Testing the largest local energy for a well between two plateaus

(a) A particle on the line has H = −d²/dx² + V with V = −(1/2) tanh⁴x + (1/2) tanh³x + 8 tanh²x (ħ²/2m = 1). E₀ is its lowest energy. Put t = tanh x ∈ (−1, 1), so that t′ = 1 − t² and V = −t⁴/2 + t³/2 + 8t², which tends to 7 on the left and 8 on the right. Let φ > 0 have −φ′/φ = W, where W = 3/2 − 4t. Prove or refute the claim E₀ ≤ sup Hφ/φ.
(b) A particle on the line has H = −d²/dx² + V with V = −(1/2) tanh⁴x + tanh³x + 8 tanh²x (ħ²/2m = 1). Put t = tanh x ∈ (−1, 1), so that t′ = 1 − t² and V = −t⁴/2 + t³ + 8t², which tends to 13/2 on the left and 17/2 on the right. Let φ > 0 have −φ′/φ = W, where W = 1 − 4t. The rest is as in (a).
(c) A particle on the line has H = −d²/dx² + V with V = −(1/2) tanh⁴x + 4 tanh³x + 8 tanh²x (ħ²/2m = 1). Put t = tanh x ∈ (−1, 1), so that t′ = 1 − t² and V = −t⁴/2 + 4t³ + 8t², which tends to 7/2 on the left and 23/2 on the right. Let φ > 0 have −φ′/φ = W, where W = −3t − 3/2. The rest is as in (a).

Bounds are rounded outwards (lower ones down, upper ones up). Gaps and percentages come from the rounded numbers as printed.

(a) The local energy is U = Hφ/φ = V + W′ − W². Here
  W′ = 4t² − 4 and W² = 16t² − 12t + 9/4
  U = −t⁴/2 + t³/2 − 4t² + 12t − 25/4
  7/4 − U = t⁴/2 − t³/2 + 4t² − 12t + 8 = (1 − t)[(1 − t)[(1/2)(t + 1/2)² + 35/8] + 7/2] ≥ 0
so sup U ≤ 7/4 = 1.75. That would bound E₀ if φ were a trial state, but it is not normalizable.

The other half of Barta's inequality, E₀ ≥ inf U, holds for any other W too, and needs no decay. With W = at, U = −t⁴/2 + t³/2 + (−a² − a + 8)t² + a, and inf U is largest near a = 2.19. For W = 11t/5,
  W′ = 11/5 − 11t²/5 and W² = 121t²/25
  U = −t⁴/2 + t³/2 + 24t²/25 + 11/5
  U − 54/25 = −t⁴/2 + t³/2 + 24t²/25 + 1/25 = (t + 1)[t²(1 − t/2) + (1/25)(1 − t)] ≥ 0
so E₀ ≥ 54/25 = 2.16. That exceeds 7/4, so the claim is false.

Upper bound. Take ψ = χ = sech²x, so that ψ′/χ = −2t. Averaging over the normalized χ², (n + 4)⟨tⁿ⁺¹⟩ = n⟨tⁿ⁻¹⟩, so ⟨t²⟩ = 1/5, ⟨t³⟩ = 0 and ⟨t⁴⟩ = 3/35. Then
  kinetic = ⟨4t²⟩ = 4/5
  potential = ⟨−t⁴/2 + t³/2 + 8t²⟩ = −3/70 + 8/5 = 109/70
and E₀ ≤ 4/5 + 109/70 = 33/14 < 2.358.

So 2.160 ≤ E₀ ≤ 2.358, a gap of 8.5% of the zero-point energy. Numerically (uncertified) E₀ ≈ 2.3355. On the same scale the lower bound misses it by 7.5%, and the upper by 0.96%.

(b) Here
  W′ = 4t² − 4 and W² = 16t² − 8t + 1
  U = −t⁴/2 + t³ − 4t² + 8t − 5
  −1/2 − U = t⁴/2 − t³ + 4t² − 8t + 9/2 = (1 − t)[(1 − t)(t²/2 + 7/2) + 1] ≥ 0
so sup U ≤ −1/2 = −0.5. That would bound E₀ if φ were a trial state, but it is not normalizable.

With W = at, U = −t⁴/2 + t³ + (−a² − a + 8)t² + a, and inf U is largest near a = 2.10. For W = 2t,
  W′ = 2 − 2t² and W² = 4t²
  U = −t⁴/2 + t³ + 2t² + 2
  U − 2 = −t⁴/2 + t³ + 2t² = t²(t + 1)(3/2 − t/2) + t²/2 ≥ 0
so E₀ ≥ 2. That exceeds −1/2, so the claim is false.

Upper bound. Take ψ = χ = sech²x, so that ψ′/χ = −2t. Averaging over the normalized χ², (n + 4)⟨tⁿ⁺¹⟩ = n⟨tⁿ⁻¹⟩, so ⟨t²⟩ = 1/5, ⟨t³⟩ = 0 and ⟨t⁴⟩ = 3/35. Then
  kinetic = ⟨4t²⟩ = 4/5
  potential = ⟨−t⁴/2 + t³ + 8t²⟩ = −3/70 + 8/5 = 109/70
and E₀ ≤ 4/5 + 109/70 = 33/14 < 2.358.

So 2.000 ≤ E₀ ≤ 2.358, a gap of 15% of the zero-point energy. Numerically (uncertified) E₀ ≈ 2.3284. On the same scale the lower bound misses it by 14%, and the upper by 1.3%.

(c) Here
  W′ = 3t² − 3 and W² = 9t² + 9t + 9/4
  U = −t⁴/2 + 4t³ + 2t² − 9t − 21/4
  32/25 − U = t⁴/2 − 4t³ − 2t² + 9t + 653/100 = (t + 19/20)²[(1 − t)(89/20 − t/2) + 403/800] + (t + 1)(2t + 8221/4000) + 1277/320000 ≥ 0
so sup U ≤ 32/25 = 1.28. That would bound E₀ if φ were a trial state, but it is not normalizable.

With W = at, U = −t⁴/2 + 4t³ + (−a² − a + 8)t² + a, and inf U is largest near a = 1.44. For W = 7t/5,
  W′ = 7/5 − 7t²/5 and W² = 49t²/25
  U = −t⁴/2 + 4t³ + 116t²/25 + 7/5
  U − 7/5 = −t⁴/2 + 4t³ + 116t²/25 = t²(t + 1)(9/2 − t/2) + 7t²/50 ≥ 0
so E₀ ≥ 7/5 = 1.4. That exceeds 32/25, so the claim is false.

Upper bound. Take ψ = χ = e^(−x/2) sech²x, so that ψ′/χ = −2t − 1/2. Averaging over the normalized χ², (n + 4)⟨tⁿ⁺¹⟩ = n⟨tⁿ⁻¹⟩ − ⟨tⁿ⟩, so ⟨t⟩ = −1/4, ⟨t²⟩ = 1/4, ⟨t³⟩ = −1/8 and ⟨t⁴⟩ = 1/8. Then
  kinetic = ⟨4t² + 2t + 1/4⟩ = 1 − 1/2 + 1/4 = 3/4
  potential = ⟨−t⁴/2 + 4t³ + 8t²⟩ = −1/16 − 1/2 + 2 = 23/16
and E₀ ≤ 3/4 + 23/16 = 35/16 < 2.19.

So 1.40 ≤ E₀ ≤ 2.19, a gap of 59% of the binding energy (1.34 below the continuum at 7/2). Numerically (uncertified) E₀ ≈ 2.157. On the same scale the lower bound misses it by 56%, and the upper by 2.5%.